Onsager's bound for 44 ions in an anisotropic harmonic trap

44 classical point ions move in three dimensions: 40 of kind A (charge q = 1) and 4 of kind B (charge q = 4). A pair at distance r has the energy qq′/r, and the trap gives each particle q(2x² + 3y² + 3z²)/2. Enclose the lowest energy E₀.

Bounds are rounded outwards (lower ones down, upper ones up), and the balanced spring constants down. Gaps come from the printed bounds.

Onsager's idea is to smear each charge over a ball of radius a. By Newton's theorem that can only lower the repulsions, and it adds the self-energy 3q²/(5a). The result is a charged fluid, whose energy is convex in its density, so it can't lie below the fluid's equilibrium.

The fluid. A uniform ellipsoid with charge Q = 56 cancels the trap if its semi-axes have the product 3Q/8 = 21 and its depolarizing factors are 1/4, 3/8 and 3/8. The semi-axes X, Y, Z = 3.44093, 2.47043, 2.47043 balance spring constants of 1.99999, 2.99998, 2.99998, just below the true ones, which keeps the bound valid. Its energy is 0.9Q² R_F(X², Y², Z²) = 2822.4 × 0.358916 ≈ 1013.00, with Carlson's elliptic integral.

Smearing also raises a particle's trap energy by (4/5)qa². The two costs are least at a³ = (3/8)q, when the ball has the fluid's density, and then total 0.9q²/a. The table uses the unrounded a.
kind | a | cost each | cost in all
A | 0.7211 | 1.24805 | 49.92
B | 1.1447 | 12.57956 | 50.32
Subtracting 100.24 gives E₀ ≥ 912.76.

The best of 300 numerical descents gives 912.76 ≤ E₀ ≤ 914.09. Smearing adds 8.353 to each of its second moments Σqx², which the table compares with the fluid's.
axis | fluid's edge | farthest particle | fluid's moment | crystal's | smeared crystal's
x | 3.44 | 2.96 | 132.6 | 124.6 | 133.0
y | 2.47 | 1.97 | 68.35 | 60.13 | 68.48
z | 2.47 | 1.94 | 68.35 | 59.95 | 68.30

Overlapping balls account for 13.0% of the gap (uncertified, from unrounded values): 104 AA pairs within 1.44, the closest at 1.13 (7.1%); 44 AB pairs within 1.87, the closest at 1.57 (5.5%) and 2 BB pairs within 2.29, the closest at 2.05 (0.4%). The rest is the smeared crystal's energy above the fluid's. Relative to the correlation energy, 98.91, by which the crystal undercuts the 1013.00 of the fluid, the gap is 1.3%. Other shapes, each at its best size, do no better:
smearing | lower bound | gap
hollow spheres | 907.75 | 6.4%
Gaussian clouds | 909.36 | 4.8%
balls of one radius, 0.886 | 907.40 | 6.8%

By the virial theorem the trap holds a third of E₀, so in any ground state its energy is between 304.25 and 304.70.